A one-particle bond with moving nuclei: masses 15, 3 and 1 and charges 2/3, 2/3 and −1

In the 3D continuum (ħ = 1), three particles with masses 15, 3 and 1 and charges 2/3, 2/3 and −1 have
H = p₁²/30 + p₂²/6 + p₃²/2 + 4/(9r₁₂) − 2/(3r₁₃) − 2/(3r₂₃).
E is the bottom of the spectrum at zero total momentum.

Final and intermediate bounds are rounded outwards (lower ones down, upper ones up) unless uncertified, with their coefficients and those of P rounded in the safe direction. Gaps come from the printed bounds.

1. Trial states. Any state's mean energy bounds E from above. With R = r₁₂, take ψ² = Rⁿ exp(−r₁₃ − r₂₃ − (b − 1)R). Integrating out particle 3 leaves R the weight (3 + 3R + R²)Rⁿ⁺²e^(−bR), and a factor 1/r₁₃ replaces the bracket by 3 + 3R. Below, the integrals are in units of n!/bⁿ⁺¹. By parts, ψ = e^(−F) has ⟨pᵢ²⟩ = ⟨∇ᵢ²F⟩/2. With ⟨1/r₂₃⟩ = ⟨1/r₁₃⟩, that gives ⟨p₃²⟩ = ⟨1/r₁₃⟩ and ⟨p₁²⟩ = ⟨p₂²⟩ = ⟨2/r₁₃ + 2(b − 1)/R − n/R²⟩/4. The kinetic energy is T = 0.6⟨1/r₁₃⟩ + (2(b − 1)⟨1/R⟩ − n⟨1/R²⟩)/20, and the net attraction is V = (4/3)⟨1/r₁₃⟩ − (4/9)⟨1/R⟩. The best dilation gives −V²/(4T). A scan up to n = 24 suggests the last of these:
n = 0, b = 1.25: the norm is 6/1.25² + 18/1.25³ + 24/1.25⁴ = 22.8864, and ⟨1/r₁₃⟩ ≈ (6/1.25² + 18/1.25³)/22.8864 ≈ 0.57047 and ⟨1/R⟩ ≈ (3/1.25 + 6/1.25² + 6/1.25³)/22.8864 ≈ 0.40688.
So T ≤ 0.35246, V ≥ 0.57979 and E ≤ −0.57979²/(4·0.35246) ≤ −0.2384.
n = 2, b = 2: the norm is 36/2² + 180/2³ + 360/2⁴ = 54, and ⟨1/r₁₃⟩ ≈ (36/2² + 180/2³)/54 ≈ 0.58333, ⟨1/R⟩ ≈ (9/2 + 36/2² + 60/2³)/54 ≈ 0.38889 and ⟨1/R²⟩ ≈ (3 + 9/2 + 12/2²)/54 ≈ 0.19444.
So T ≤ 0.36945, V ≥ 0.60493 and E ≤ −0.60493²/(4·0.36945) ≤ −0.2476.

2. Fixed nuclei, from below. Dropping p₁² and p₂² can only lower E (Brattsev and Epstein). With r₁ and r₂ for r₁₃ and r₂₃, in units of length 3/2, and since 2/3 > 0.666, E is at least 4/9 times the least value of ε + 0.666/R, where ε is the lowest level of h = −∇²/2 − 1/r₁ − 1/r₂ with centres R apart. Put ξ = (r₁ + r₂)/R, η = (r₂ − r₁)/R, x = η² and ψ = (ξ + c)^σ·e^(−pξ)P(x), with σ = 2R/(2p) − 1. Then hψ/ψ + 2p²/R² = (GP/P − f)/(2r₁r₂), where y = 1/(ξ + c),
f = σ[2pc + σ + 1 − 2(p(c² − 1) + cσ)y + (σ − 1)(c² − 1)y²] and GP = (1 − x)(p²P − 2P′ − 4xP″) + 4xP′.
By Barta's inequality, P > 0 and GP ≥ P·max f prove that h is at least −2p²/R². P comes from the power series, and a polynomial is nonnegative on [0, 1] if its coefficients' running sums are.
R = 0.95, p = 0.82: σ = 1.9/1.64 − 1 ≈ 0.15854, and c = 0.93 gives f ≤ 0.4255 − 0.0116y + 0.0181y² ≤ 0.4255 for 0 < y ≤ 1/1.93. P = 1 + 0.12x has GP − 0.4255P = 0.0069 + 0.077228x − 0.080688x² ≥ 0. So R²ε ≥ −1.3448.
R = 1.8, p = 1.37: σ = 3.6/2.74 − 1 ≈ 0.31387, and c = 0.9 gives f ≤ 1.187 − 0.013y + 0.041y² ≤ 1.192 for 0 < y ≤ 1/1.9. P = 1 + 0.3424x + 0.0343x² has GP − 1.192P = 0.0001 + 0.00040976x + 0.06684151x² − 0.06437767x³ ≥ 0. So R²ε ≥ −3.7538.
R = 3.7, p = 2.38: σ = 7.4/4.76 − 1 ≈ 0.55462, and c = 0.895 gives f ≤ 3.226 − 0.025y + 0.050y² ≤ 3.227 for 0 < y ≤ 1/1.895. P = 1 + 1.218x + 0.384x² + 0.057x³ has GP − 3.227P = 0.0014 + 0.0043532x + 0.0067224x² + 0.3578022x³ − 0.3228708x⁴ ≥ 0. So R²ε ≥ −11.3288.

3. Between those distances. R²ε is concave, since in units of R the operator R²h is linear in R. So it lies above its chords, and for U = ε + 0.666/R:
R ≤ 0.58: the united atom gives R²ε ≥ −2R², and U ≥ −0.852.
0.58 to 0.95: R²ε ≥ 0.381 − 1.817R, so U ≥ 0.381/R² − 1.151/R ≥ −0.870, with the minimum at R ≈ 0.662.
0.95 to 1.8: R²ε ≥ 1.348 − 2.835R, so U ≥ 1.348/R² − 2.169/R ≥ −0.873, with the minimum at R ≈ 1.24.
1.8 to 3.7: R²ε ≥ 3.422 − 3.987R, so U ≥ 3.422/R² − 3.321/R ≥ −0.806, with the minimum at R ≈ 2.06.
R ≥ 3.7: ε rises with R (Lieb and Simon), so U ≥ −11.3288/3.7² ≥ −0.828.
So E ≥ −(4/9)·0.873 = −0.388.

Result: −0.388 ≤ E ≤ −0.2476. The gap is 56.7% of the trial state's total binding, 0.2476. The continuum starts with the atom of particles 1 and 3, at −(15/16)·(2/3)²/2 = −5/24. So the system is bound by at least 0.0392, against 0.0300 from n = 0. The exact fixed-nucleus curve, which guided each R and p, would give −0.360 as the lower bound (uncertified).

Second case. Three particles with masses 15, 3 and 1 and charges 0.8, 0.8 and −1 have
H = p₁²/30 + p₂²/6 + p₃²/2 + 0.64/r₁₂ − 0.8/r₁₃ − 0.8/r₂₃.

1. Trial states. The kinetic energy is T = 0.6⟨1/r₁₃⟩ + (2(b − 1)⟨1/R⟩ − n⟨1/R²⟩)/20, and the net attraction is V = 1.6⟨1/r₁₃⟩ − 0.64⟨1/R⟩. The best dilation gives −V²/(4T). A scan up to n = 24 suggests the last of these:
n = 0, b = 1.15: the norm is 6/1.15² + 18/1.15³ + 24/1.15⁴ ≈ 30.0942, and ⟨1/r₁₃⟩ ≈ (6/1.15² + 18/1.15³)/30.0942 ≈ 0.54403 and ⟨1/R⟩ ≈ (3/1.15 + 6/1.15² + 6/1.15³)/30.0942 ≈ 0.36853.
So T ≤ 0.33195, V ≥ 0.63458 and E ≤ −0.63458²/(4·0.33195) ≤ −0.3032.
n = 1, b = 1.5: the norm is 18/1.5² + 72/1.5³ + 120/1.5⁴ ≈ 53.03704, and ⟨1/r₁₃⟩ ≈ (18/1.5² + 72/1.5³)/53.03704 ≈ 0.553073, ⟨1/R⟩ ≈ (6/1.5 + 18/1.5² + 24/1.5³)/53.03704 ≈ 0.360335 and ⟨1/R²⟩ ≈ (3 + 6/1.5 + 6/1.5²)/53.03704 ≈ 0.182263.
So T ≤ 0.34075, V ≥ 0.65430 and E ≤ −0.65430²/(4·0.34075) ≤ −0.3140.
n = 3, b = 2.2: the norm is 60/2.2² + 360/2.2³ + 840/2.2⁴ ≈ 82.0641, and ⟨1/r₁₃⟩ ≈ (60/2.2² + 360/2.2³)/82.0641 ≈ 0.56305, ⟨1/R⟩ ≈ (12/2.2 + 60/2.2² + 120/2.2³)/82.0641 ≈ 0.35486 and ⟨1/R²⟩ ≈ (3 + 12/2.2 + 20/2.2²)/82.0641 ≈ 0.15338.
So T ≤ 0.35741, V ≥ 0.67376 and E ≤ −0.67376²/(4·0.35741) ≤ −0.3175.

2. Fixed nuclei, from below. With r₁ and r₂ for r₁₃ and r₂₃, in units of length 5/4, E is at least 0.64 times the least value of ε + 0.8/R, where ε is the lowest level of h = −∇²/2 − 1/r₁ − 1/r₂ with centres R apart.
R = 1.1, p = 0.928: σ = 2.2/1.856 − 1 ≈ 0.18534, and c = 0.92 gives f ≤ 0.5362 − 0.0103y + 0.0232y² ≤ 0.5372 for 0 < y ≤ 1/1.92. P = 1 + 0.16x has GP − 0.5372P = 0.003984 + 0.15065344x − 0.13778944x² ≥ 0. So R²ε ≥ −1.722368.
R = 2.1, p = 1.55: σ = 4.2/3.1 − 1 ≈ 0.35484, and c = 0.9 gives f ≤ 1.471 − 0.017y + 0.044y² ≤ 1.475 for 0 < y ≤ 1/1.9. P = 1 + 0.46x + 0.06x² has GP − 1.475P = 0.0075 + 0.06415x + 0.1505x² − 0.14415x³ ≥ 0. So R²ε ≥ −4.805.
R = 5, p = 3.03: σ = 10/6.06 − 1 ≈ 0.65017, and c = 0.9 gives f ≤ 4.619 − 0.012y + 0.044y² ≤ 4.625 for 0 < y ≤ 1/1.9. P = 1 + 2.27x + 1.23x² + 0.31x³ has GP − 4.625P = 0.0159 + 0.020993x + 0.063114x² + 3.139822x³ − 2.846079x⁴ ≥ 0. So R²ε ≥ −18.3618.

3. Between those distances. R²ε is concave, since in units of R the operator R²h is linear in R. So it lies above its chords, and for U = ε + 0.8/R:
R ≤ 0.64: the united atom gives R²ε ≥ −2R², and U ≥ −0.75.
0.64 to 1.1: R²ε ≥ 0.437 − 1.964R, so U ≥ 0.437/R² − 1.164/R ≥ −0.776, with the minimum at R ≈ 0.751.
1.1 to 2.1: R²ε ≥ 1.668 − 3.083R, so U ≥ 1.668/R² − 2.283/R ≥ −0.782, with the minimum at R ≈ 1.46.
2.1 to 5: R²ε ≥ 5.012 − 4.675R, so U ≥ 5.012/R² − 3.875/R ≥ −0.749, with the minimum at R ≈ 2.59.
R ≥ 5: ε rises with R (Lieb and Simon), so U ≥ −18.3618/5² ≥ −0.735.
So E ≥ −0.64·0.782 ≥ −0.5005.

Result: −0.5005 ≤ E ≤ −0.3175. The gap is 57.6% of the trial state's total binding, 0.3175. The continuum starts with the atom of particles 1 and 3, at −(15/16)·0.8²/2 = −0.3. So the system is bound by at least 0.0175, against 0.0032 from n = 0. The exact fixed-nucleus curve would give −0.458 as the lower bound (uncertified).